A rotor, row by row in Fourier space

(a) A particle on a ring has H = (p − 1/4)² + V on 2π-periodic functions, with p = −i d/dθ and V = −10 cos θ − 2 cos 3θ. Enclose its lowest energy E₀.
(b) As in (a), with H = (p − 1/3)² + V.

Bounds are rounded outwards (lower ones down, upper ones up). Gaps and percentages come from the rounded numbers as printed.

(a) On e^(inθ), H has the diagonal dₙ = (n − 1/4)², with −5 at distance 1 and −1 at distance 3. For weights wₙ > 0, 2|ab| ≤ ta² + b²/t with t = wₘ/wₙ on each link shows that H ≥ E if (dₙ − E)wₙ ≥ Σ|Hₙₘ|wₘ, summed over m ≠ n, in every row. Start from w = 1 and raise the weights to the least integers that work.

For E = −9 the weights are 2, 3, 6, 10, 13, 12, 8, 4, 2 at n = −4, …, 4:
  n = −4: (433/16)·2 = 433/8 ≥ 5(1 + 3) + (1 + 10) = 31
  n = −3: (313/16)·3 = 939/16 ≥ 5(2 + 6) + (1 + 13) = 54
  n = −2: (225/16)·6 = 675/8 ≥ 5(3 + 10) + (1 + 12) = 78
  n = −1: (169/16)·10 = 845/8 ≥ 5(6 + 13) + (2 + 8) = 105
  n = 0: (145/16)·13 = 1885/16 ≥ 5(10 + 12) + (3 + 4) = 117
  n = 1: (153/16)·12 = 459/4 ≥ 5(13 + 8) + (6 + 2) = 113
  n = 2: (193/16)·8 = 193/2 ≥ 5(12 + 4) + (10 + 1) = 91
  n = 3: (265/16)·4 = 265/4 ≥ 5(8 + 2) + (13 + 1) = 64
  n = 4: (369/16)·2 = 369/8 ≥ 5(4 + 1) + (12 + 1) = 38
Further out w = 1, the left side is at least 505/16 and the right at most 24. So E₀ ≥ −9.

For E = −35/4 the weights are 2, 4, 10, 22, 39, 51, 46, 29, 14, 6, 3 at n = −5, …, 5:
  n = −5: (581/16)·2 = 581/8 ≥ 5(1 + 4) + (1 + 22) = 48
  n = −4: (429/16)·4 = 429/4 ≥ 5(2 + 10) + (1 + 39) = 100
  n = −3: (309/16)·10 = 1545/8 ≥ 5(4 + 22) + (1 + 51) = 182
  n = −2: (221/16)·22 = 2431/8 ≥ 5(10 + 39) + (2 + 46) = 293
  n = −1: (165/16)·39 = 6435/16 ≥ 5(22 + 51) + (4 + 29) = 398
  n = 0: (141/16)·51 = 7191/16 ≥ 5(39 + 46) + (10 + 14) = 449
  n = 1: (149/16)·46 = 3427/8 ≥ 5(51 + 29) + (22 + 6) = 428
  n = 2: (189/16)·29 = 5481/16 ≥ 5(46 + 14) + (39 + 3) = 342
  n = 3: (261/16)·14 = 1827/8 ≥ 5(29 + 6) + (51 + 1) = 227
  n = 4: (365/16)·6 = 1095/8 ≥ 5(14 + 3) + (46 + 1) = 132
  n = 5: (501/16)·3 = 1503/16 ≥ 5(6 + 1) + (29 + 1) = 65
Further out w = 1, the left side is at least 669/16 and the right at most 35. So E₀ ≥ −35/4 = −8.75.

The amplitudes 1, 2, 5, 9, 12, 11, 7, 3, 1 from n = −4 give E₀ ≤ [289/16 + 169/4 + 2025/16 + 2025/16 + 9 + 1089/16 + 2401/16 + 1089/16 + 225/16 − 10(2 + 10 + 45 + 108 + 132 + 77 + 21 + 3) − 2(9 + 24 + 55 + 63 + 36 + 11)]/(1 + 4 + 25 + 81 + 144 + 121 + 49 + 9 + 1) = −60053/6960 < −8.628.

So −8.750 ≤ E₀ ≤ −8.628, a gap of 3.7% of the zero-point energy (3.34). Numerically (uncertified) E₀ ≈ −8.6589. On the same scale the lower bounds −9.000 and −8.750 miss it by 10% and 2.7%, and the upper by 0.93%.

(b) On e^(inθ), H has the diagonal dₙ = (n − 1/3)², with −5 at distance 1 and −1 at distance 3.

For E = −9 the weights are 2, 3, 6, 10, 13, 12, 8, 4, 2 at n = −4, …, 4:
  n = −4: (250/9)·2 = 500/9 ≥ 5(1 + 3) + (1 + 10) = 31
  n = −3: (181/9)·3 = 181/3 ≥ 5(2 + 6) + (1 + 13) = 54
  n = −2: (130/9)·6 = 260/3 ≥ 5(3 + 10) + (1 + 12) = 78
  n = −1: (97/9)·10 = 970/9 ≥ 5(6 + 13) + (2 + 8) = 105
  n = 0: (82/9)·13 = 1066/9 ≥ 5(10 + 12) + (3 + 4) = 117
  n = 1: (85/9)·12 = 340/3 ≥ 5(13 + 8) + (6 + 2) = 113
  n = 2: (106/9)·8 = 848/9 ≥ 5(12 + 4) + (10 + 1) = 91
  n = 3: (145/9)·4 = 580/9 ≥ 5(8 + 2) + (13 + 1) = 64
  n = 4: (202/9)·2 = 404/9 ≥ 5(4 + 1) + (12 + 1) = 38
Further out w = 1, the left side is at least 277/9 and the right at most 24. So E₀ ≥ −9.

For E = −35/4 the weights are 2, 4, 8, 18, 34, 46, 43, 28, 14, 6, 3 at n = −5, …, 5:
  n = −5: (1339/36)·2 = 1339/18 ≥ 5(1 + 4) + (1 + 18) = 44
  n = −4: (991/36)·4 = 991/9 ≥ 5(2 + 8) + (1 + 34) = 85
  n = −3: (715/36)·8 = 1430/9 ≥ 5(4 + 18) + (1 + 46) = 157
  n = −2: (511/36)·18 = 511/2 ≥ 5(8 + 34) + (2 + 43) = 255
  n = −1: (379/36)·34 = 6443/18 ≥ 5(18 + 46) + (4 + 28) = 352
  n = 0: (319/36)·46 = 7337/18 ≥ 5(34 + 43) + (8 + 14) = 407
  n = 1: (331/36)·43 = 14233/36 ≥ 5(46 + 28) + (18 + 6) = 394
  n = 2: (415/36)·28 = 2905/9 ≥ 5(43 + 14) + (34 + 3) = 322
  n = 3: (571/36)·14 = 3997/18 ≥ 5(28 + 6) + (46 + 1) = 217
  n = 4: (799/36)·6 = 799/6 ≥ 5(14 + 3) + (43 + 1) = 129
  n = 5: (1099/36)·3 = 1099/12 ≥ 5(6 + 1) + (28 + 1) = 64
Further out w = 1, the left side is at least 1471/36 and the right at most 35. So E₀ ≥ −35/4 = −8.75.

The amplitudes 1, 2, 5, 10, 14, 13, 8, 4, 2, 1 from n = −4 give E₀ ≤ [169/9 + 400/9 + 1225/9 + 1600/9 + 196/9 + 676/9 + 1600/9 + 1024/9 + 484/9 + 196/9 − 10(2 + 10 + 50 + 140 + 182 + 104 + 32 + 8 + 2) − 2(10 + 28 + 65 + 80 + 56 + 26 + 8)]/(1 + 4 + 25 + 100 + 196 + 169 + 64 + 16 + 4 + 1) = −11261/1305 < −8.629.

So −8.750 ≤ E₀ ≤ −8.629, a gap of 3.6% of the zero-point energy (3.34). Numerically (uncertified) E₀ ≈ −8.6589. On the same scale the lower bounds −9.000 and −8.750 miss it by 10% and 2.7%, and the upper by 0.90%.